Casimir bounds for a Heisenberg magnet in a field on an infinite decorated chain of four sites per cell

Site i has spin sᵢ and spin vector Sᵢ (ħ = 1). H is the sum of h over all shifts of the site numbers by multiples of 4. Enclose the ground-state energy per cell, e₀, for
  h = 2S₁·S₃ + S₂·S₃ + S₂·S₆ + 2S₃·S₄ + S₃·S₅ + S₃·S₈ − 7(S₁ᶻ + S₂ᶻ + S₃ᶻ + S₄ᶻ), with spin 1 on sites 1 and 4; 1/2 on sites 2 and 3

Bounds are rounded outwards (lower ones down, upper ones up). Percentages come from the rounded numbers as printed.

Giving each term its own lowest eigenvalue, e₀ ≥ −57/2. Larger blocks can do better, and the addition of angular momenta solves some of them. Translates of a term count as the same term.

If the spins of two groups of sites add up to p ≥ q, the scalar product of their spin vectors is at least −q(p + 1). Two groups of sites whose spins add up to p and q have, at total spin S, a scalar product of at least [S(S+1) − p(p+1) − q(q+1)]/2. When a block's field μ equals one of its allowed values of S, S(S+1)/2 − μS is least there. Allowing single bonds to take shares of the field, write h as the sum of the left sides in
  (9/2)(−S₁ᶻ) ≥ −9/2
  5(−S₂ᶻ) ≥ −5/2
  (5/2)(−S₄ᶻ) ≥ −5/2
  S₅·S₃ ≥ −(1/2)·2 = −1
  (1/3)S₁·S₃ ≥ −(1/3)·(1/2)·2 = −1/3
  (5/3)[S₁·S₃ − (3/2)(S₁ + S₃)ᶻ] ≥ (5/3)[(15/4 − 2 − 3/4)/2 − 9/4] = −35/12
  S₆·S₂ − (S₂ + S₆)ᶻ ≥ (2 − 2·(3/4))/2 − 1 = −3/4
  S₂·S₃ ≥ −(1/2)·(3/2) = −3/4
  2[S₃·S₄ − (3/2)(S₃ + S₄)ᶻ] ≥ 2[(15/4 − 3/4 − 2)/2 − 9/4] = −7/2
  S₃·S₈ − (3/2)(S₃ + S₈)ᶻ ≥ (15/4 − 3/4 − 2)/2 − 9/4 = −7/4
The shared terms add up: −9/2 − (5/3)·(3/2) = −7 for S₁ᶻ; −5 − 1·2 = −7 for S₂ᶻ; −5/2 − 2·(3/2) − 1·(3/2) = −7 for S₄ᶻ; 1/3 + 5/3 = 2 for S₁·S₃; −(5/3)·(3/2) − 2·(3/2) − 1·(3/2) = −7 for S₃ᶻ. So e₀ ≥ −41/2 = −20.5.

Allowing stars (a site with some of its neighbours), write h as the sum of the left sides in
  (7/4)(−S₂ᶻ) ≥ −7/8
  (1/2)[S₆·(S₂ + S₁₀) − (3/2)(S₂ + S₆ + S₁₀)ᶻ] ≥ (1/2)[(15/4 − 3/4 − 2)/2 − 9/4] = −7/8
  (4/5)[S₃·(S₁ + S₄) − (5/2)(S₁ + S₃ + S₄)ᶻ] ≥ (4/5)[(35/4 − 3/4 − 6)/2 − 25/4] = −21/5
  (4/5)[S₃·(S₅ + S₈) − (5/2)(S₃ + S₅ + S₈)ᶻ] ≥ −21/5
  S₃·(S₁ + S₂ + S₄) − 3(S₁ + S₂ + S₃ + S₄)ᶻ ≥ (12 − 3/4 − 35/4)/2 − 9 = −31/4
  (1/5)S₃·(S₁ + S₄ + S₅ + S₈) ≥ −(1/5)·(1/2)·5 = −1/2
Here −7/4 − (1/2)·(9/2) − 1·3 = −7 for S₂ᶻ; (1/2)·2 = 1 for S₂·S₆; 4/5 + 1 + 1/5 = 2 for S₁·S₃, S₃·S₄; −(4/5)·(5/2) − (4/5)·(5/2) − 1·3 = −7 for S₃ᶻ, S₁ᶻ, S₄ᶻ; 4/5 + 1/5 = 1 for S₃·S₅, S₃·S₈. So e₀ ≥ −92/5 = −18.4.

Allowing bipartite blocks (two groups with every bond between them), write h as the sum of the left sides in
  (17/12)(−S₂ᶻ) ≥ −17/24
  (1/2)[S₆·(S₂ + S₁₀) − (3/2)(S₂ + S₆ + S₁₀)ᶻ] ≥ −7/8
  (2/3)[S₃·(S₁ + S₂ + S₄) − 3(S₁ + S₂ + S₃ + S₄)ᶻ] ≥ (2/3)[(12 − 3/4 − 35/4)/2 − 9] = −31/6
  (1/6)[S₃·(S₁ + S₄ + S₅) − (7/2)(S₁ + S₃ + S₄ + S₅)ᶻ] ≥ (1/6)[(63/4 − 3/4 − 12)/2 − 49/4] = −43/24
  (1/6)[S₃·(S₁ + S₄ + S₈) − (7/2)(S₁ + S₃ + S₄ + S₈)ᶻ] ≥ −43/24
  (1/6)[S₃·(S₁ + S₂ + S₄ + S₅) − 4(S₁ + S₂ + S₃ + S₄ + S₅)ᶻ] ≥ (1/6)[(20 − 3/4 − 63/4)/2 − 16] = −19/8
  (1/6)[S₃·(S₁ + S₂ + S₄ + S₈) − 4(S₁ + S₂ + S₃ + S₄ + S₈)ᶻ] ≥ −19/8
  (1/24)S₃·(S₁ + S₄ + S₅ + S₈) ≥ −(1/24)·(1/2)·5 = −5/48
  (5/8)[(S₅ + S₈)·(S₃ + S₇) − 2(S₃ + S₅ + S₇ + S₈)ᶻ] ≥ (5/8)[(6 − 6 − 2)/2 − 4] = −25/8
Here −17/12 − (1/2)·(9/2) − (2/3)·3 − (1/6)·4 − (1/6)·4 = −7 for S₂ᶻ; (1/2)·2 = 1 for S₂·S₆; 2/3 + 1/6 + 1/6 + 1/6 + 1/6 + 1/24 + 5/8 = 2 for S₁·S₃, S₃·S₄; 2/3 + 1/6 + 1/6 = 1 for S₂·S₃; −(2/3)·3 − (1/6)·(7/2) − (1/6)·(7/2) − (1/6)·4 − (1/6)·4 − (5/8)·4 = −7 for S₃ᶻ; −(2/3)·3 − (1/6)·7 − (1/6)·(7/2) − (1/6)·8 − (1/6)·4 − (5/8)·2 = −7 for S₁ᶻ; −(2/3)·3 − (1/6)·(7/2) − (1/6)·7 − (1/6)·4 − (1/6)·8 − (5/8)·2 = −7 for S₄ᶻ; 1/6 + 1/6 + 1/24 + 5/8 = 1 for S₃·S₅, S₃·S₈. So e₀ ≥ −293/16 = −18.3125.

For an upper bound, take the state, repeated every eight sites, with
  S₁ + S₄ + S₈ (spin 3) and S₃ coupled to spin 5/2 up, with scalar product −2 and ⟨S₁ᶻ⟩ = ⟨S₄ᶻ⟩ = ⟨S₈ᶻ⟩ = 20/21, ⟨S₃ᶻ⟩ = −5/14
  S₂ᶻ = S₆ᶻ = S₇ᶻ = 1/2, S₅ᶻ = 1
In a group of sites at its largest spin p, Sᵢ acts as sᵢ/p times the group's spin, and an inner bond gives sᵢsⱼ. The moments follow from a rule: if spins p and q are coupled to total spin S with Sᶻ = S, the first has the mean z component [S(S+1) + p(p+1) − q(q+1)]/(2S + 2). A bond between separate factors of the state gives ⟨Sᵢᶻ⟩⟨Sⱼᶻ⟩. Two cells give e₀ ≤ [2·(−2/3) + (1/2)·(−5/14) + (1/2)·(1/2) + 2·(−2/3) − 5/14 − 2/3 + 2·(1/2) + (1/2)·(1/2) + (1/2)·(1/2) + 2·(1/2)·(20/21) + (1/2)·(20/21) + (1/2)·(20/21) − 7·5]/2 = −493/28 ≤ −17.6071.

Hence −18.3125 ≤ e₀ ≤ −17.6071, a gap of 4.0% of the trial energy's depth below the spectrum's mean (at 0).